Building Bazley's bound for ¹A₁g, ³E₁u and ¹E₁u in two electrons on six charges 1/2 (regular hexagon, R = 3 bohr)

Two electrons move in the continuum around fixed point charges: X(1), X(2), X(3), X(4), X(5) and X(6) go round a regular hexagon of side R, where R = 3. In atomic units Ĥ = h₁ + h₂ + 1/r₁₂, with h = −∇²/2 − (1/2)/r_X(1) − (1/2)/r_X(2) − (1/2)/r_X(3) − (1/2)/r_X(4) − (1/2)/r_X(5) − (1/2)/r_X(6). Energies omit the Coulomb energy among the centres, 6·(1/4)/3 + 6·(1/4)/5.196 + 3·(1/4)/6 ≈ 0.914. The point group is D6h, with X(1) at (3.00, 0, 0) and the others placed by symmetry. In each of the sectors ¹A₁g (totally symmetric), ³E₁u (transforming like x) and ¹E₁u, the levels are E₀ ≤ E₁ ≤ …, with each multiplet counted once. Which configurations carry the lower bound on E₀?

Bounds are rounded outwards (lower ones down, upper ones up). Gaps and percentages come from the printed numbers.

The states of h below −0.246 are counted by the eigenvalues above 1 of its Birman–Schwinger kernel. Expanding that in 1224 Sturmians, with a bound on the rest, shows that eigenvalue number 24 is at most 0.968, so there are only 23: 4×a₁g + 3×e₁u + 3×a₂u + 2×e₂g + e₁g + b₁u + b₂u + e₂u. Gaussian orbitals |i⟩ approximate those, and e₁g + 2×a₁g + e₁u + b₁u + b₂u more, marked °, allow for correlation. Bounds on their residuals prove h ≥ Σ eᵢ|i⟩⟨i| − 0.246(1 − P), where P projects on all 31. These are the main ones used below, with their radius about the centre of charge and their e:

orbital | √⟨r²⟩ | e
1a₁g | 2.93 | −0.8350
1e₁u | 3.50 | −0.6997
1a₂u | 3.99 | −0.5180
1e₂g | 4.16 | −0.5178
2a₁g | 4.8 | −0.4520
1e₁g | 5.1 | −0.3897
3a₁g | 5.4 | −0.3799
2e₁u | 6.7 | −0.3492
4a₁g | 8.5 | −0.2674
2e₁g° | 5.8 | −0.2236
4e₁u° | 6.1 | −0.1855
6a₁g° | 7.2 | −0.1347

Without repulsion a configuration has its bare energy, the sum of its e. A state with an electron outside P is only known to lie above −0.8350 − 0.246 = −1.0810, a ceiling on every bound from these orbitals. Bazley's projection restores part of the repulsion: by Cauchy–Schwarz, 1/r₁₂ is at least the operator that is (Q r₁₂ Q)⁻¹ on a set Q of configurations and 0 elsewhere, so that replacement lowers every level. A bound is set either by an eigenvalue of the matrix inside Q or by something left outside. Q starts from the lowest configuration. Each later step adds the lowest one outside if that holds the bound down, and otherwise the one that gains most at that step. The first few give a certificate: with their bare energies D on a diagonal and a rounded matrix M ≥ Q r₁₂ Q, completing squares in D + M⁻¹ − x leaves as many negative ones as there are eigenvalues below x. That is done with the exact M⁻¹ and shown rounded, without terms under 0.0005, and rounding M and x can leave it a little below the table's row for the same configurations. The conclusions use each table's last row, and not these short certificates.

¹A₁g has 6·7/2 (a₁g⊗a₁g) + 4·5/2 (e₁u⊗e₁u) + 3·4/2 (a₂u⊗a₂u) + 2·3/2 (e₂g⊗e₂g) + 2·3/2 (e₁g⊗e₁g) + 2·3/2 (b₁u⊗b₁u) + 2·3/2 (b₂u⊗b₂u) + 1·2/2 (e₂u⊗e₂u) = 50 configurations. From above, 64 correlated Gaussians give −1.3969, which leaves 0.2731 to recover from bare (1a₁g)².

added to Q | its bare energy | bound set by | E₀ ≥ | recovered
(1a₁g)² | −0.8350 − 0.8350 = −1.6700 | Q's matrix | −1.4083 | 95.8%
1a₁g 2a₁g | −0.8350 − 0.4520 = −1.2870 | Q's matrix | −1.4040 | 97.4%
(1a₂u)² | −0.5180 − 0.5180 = −1.0360 | Q's matrix | −1.4031 | 97.7%
1a₁g 4a₁g | −0.8350 − 0.2674 = −1.1024 | Q's matrix | −1.4025 | 97.9%
1a₁g 6a₁g° | −0.8350 − 0.1347 = −0.9697 | Q's matrix | −1.4020 | 98.1%
(2a₁g)² | −0.4520 − 0.4520 = −0.9040 | Q's matrix | −1.4017 | 98.2%
1a₁g 3a₁g | −0.8350 − 0.3799 = −1.2149 | Q's matrix | −1.4014 | 98.4%
all 50 |  | Q's matrix | −1.3994 | 99.1%

For the first three, with x = −1.405:

rows of M | rows of M⁻¹, to four decimals | diagonal of D + M⁻¹ − x
3.83  −0.91  −0.33 | 0.2744  0.0497  0.0174 | 0.0094
−0.91  5.02  0.01 | 0.0497  0.2082  0.0028 | 0.3262
−0.33  0.01  5.19 | 0.0174  0.0028  0.1938 | 0.5628

The quadratic form is about 0.563(v₃ + 0.031v₁ + 0.005v₂)² + 0.326(v₂ + 0.152v₁)² + 0.0013v₁². Outside Q nothing is below (1e₁u)² at −1.3994, so E₀ ≥ −1.405, against the table's −1.4031.

³E₁u has 6·4 (a₁g⊗e₁u) + 4·2 (e₁u⊗e₂g) + 3·2 (a₂u⊗e₁g) + 2·2 (e₂g⊗b₁u) + 2·2 (e₂g⊗b₂u) + 2·1 (e₁g⊗e₂u) = 48 configurations. From above, 64 correlated Gaussians give −1.3258, which leaves 0.2089 to recover from bare 1a₁g 1e₁u.

added to Q | its bare energy | bound set by | E₀ ≥ | recovered
1a₁g 1e₁u | −0.8350 − 0.6997 = −1.5347 | Q's matrix | −1.3363 | 95.0%
1e₁u 2a₁g | −0.6997 − 0.4520 = −1.1517 | Q's matrix | −1.3328 | 96.6%
1e₁u 1e₂g | −0.6997 − 0.5178 = −1.2175 | Q's matrix | −1.3310 | 97.5%
1a₁g 2e₁u | −0.8350 − 0.3492 = −1.1842 | Q's matrix | −1.3300 | 98.0%
1a₁g 4e₁u° | −0.8350 − 0.1855 = −1.0205 | Q's matrix | −1.3292 | 98.4%
1e₁u 4a₁g | −0.6997 − 0.2674 = −0.9671 | Q's matrix | −1.3288 | 98.6%
1e₁u 6a₁g° | −0.6997 − 0.1347 = −0.8344 | Q's matrix | −1.3285 | 98.7%
all 48 |  | Q's matrix | −1.3271 | 99.4%

For the first three, with x = −1.332:

rows of M | rows of M⁻¹, to four decimals | diagonal of D + M⁻¹ − x
5.05  −1.00  −0.82 | 0.2099  0.0343  0.0312 | 0.0072
−1.00  5.73  0.42 | 0.0343  0.1812  −0.0095 | 0.3615
−0.82  0.42  5.06 | 0.0312  −0.0095  0.2035 | 0.3180

The quadratic form is about 0.362(v₂ + 0.095v₁ − 0.026v₃)² + 0.318(v₃ + 0.101v₁)² + 0.0007v₁². Outside Q nothing is below 1a₁g 2e₁u at −1.1842, so E₀ ≥ −1.332, against the table's −1.3310.

¹E₁u has 6·4 (a₁g⊗e₁u) + 4·2 (e₁u⊗e₂g) + 3·2 (a₂u⊗e₁g) + 2·2 (e₂g⊗b₁u) + 2·2 (e₂g⊗b₂u) + 2·1 (e₁g⊗e₂u) = 48 configurations. From above, 64 correlated Gaussians give −1.2259, which leaves 0.3088 to recover from bare 1a₁g 1e₁u.

added to Q | its bare energy | bound set by | E₀ ≥ | recovered
1a₁g 1e₁u | −0.8350 − 0.6997 = −1.5347 | Q's matrix | −1.2402 | 95.4%
1a₁g 2e₁u | −0.8350 − 0.3492 = −1.1842 | Q's matrix | −1.2382 | 96.0%
1a₁g 4e₁u° | −0.8350 − 0.1855 = −1.0205 | Q's matrix | −1.2365 | 96.6%
1e₁u 1e₂g | −0.6997 − 0.5178 = −1.2175 | Q's matrix | −1.2350 | 97.1%
1a₂u 1e₁g | −0.5180 − 0.3897 = −0.9077 | Q's matrix | −1.2341 | 97.3%
1a₂u 2e₁g° | −0.5180 − 0.2236 = −0.7416 | Q's matrix | −1.2335 | 97.5%
1e₁u 3a₁g | −0.6997 − 0.3799 = −1.0796 | Q's matrix | −1.2331 | 97.7%
all 48 |  | Q's matrix | −1.2310 | 98.3%

For the first three, with x = −1.238:

rows of M | rows of M⁻¹, to four decimals | diagonal of D + M⁻¹ − x
3.40  −0.75  −0.41 | 0.3074  0.0422  0.0331 | 0.0107
−0.75  6.80  −1.70 | 0.0422  0.1641  0.0495 | 0.2179
−0.41  −1.70  5.98 | 0.0331  0.0495  0.1836 | 0.4011

The quadratic form is about 0.401(v₃ + 0.082v₁ + 0.124v₂)² + 0.212(v₂ + 0.180v₁)² + 0.0011v₁². Outside Q nothing is below 1e₁u 1e₂g at −1.2175, so E₀ ≥ −1.238, against the table's −1.2365.

Taking out of the full Q every configuration with an orbital of one symmetry lowers the bounds by:

orbitals | ¹A₁g | ³E₁u | ¹E₁u
a₁g | 0.2706 (to bare (1a₁g)²) | 0.2076 (to bare 1a₁g 1e₁u) | 0.3037 (to bare 1a₁g 1e₁u)
e₁u | 0.0004 | 0.2076 (to bare 1a₁g 1e₁u) | 0.3037 (to bare 1a₁g 1e₁u)
e₂g | 0.0002 | 0.0020 | 0.0019
a₂u | 0.0011 | 0.0004 | 0.0016
e₁g | 0.0001 | 0.0004 | 0.0016
b₁u | under 0.0001 | 0.0001 | 0.0003
b₂u | under 0.0001 | 0.0001 | 0.0001
e₂u | under 0.0001 | under 0.0001 | 0.0001

The full bounds took 33 s. In the vector that attains each (uncertified), the slack comes from the projected repulsion and from replacing h by e. Those two parts reach from the unrounded bound up to that vector's own true energy, and so need not add up to the gap to the Gaussians' upper bound. That gap is also given relative to the ionization energy (the ion's ground energy, from a separate trial function, less this level's upper bound: −0.835 + 1.396 = 0.561 for ¹A₁g, −0.835 + 1.325 = 0.490 for ³E₁u, −0.835 + 1.225 = 0.390 for ¹E₁u).

sector | leading weights | true − projected repulsion | ⟨h₁ + h₂⟩ − bare | gap
¹A₁g | (1a₁g)² 0.879, (1e₁u)² 0.087, 1a₁g 2a₁g 0.027 | 0.2367 − 0.2333 = 0.0034 | 0.0003 | 0.0025 (0.45%)
³E₁u | 1a₁g 1e₁u 0.969, 1e₁u 2a₁g 0.011, 1e₁u 1e₂g 0.011 | 0.1976 − 0.1965 = 0.0011 | 0.0003 | 0.0013 (0.27%)
¹E₁u | 1a₁g 1e₁u 0.870, 1e₁u 1e₂g 0.084, 1a₁g 2e₁u 0.034 | 0.2675 − 0.2595 = 0.0080 | 0.0006 | 0.0051 (1.3%)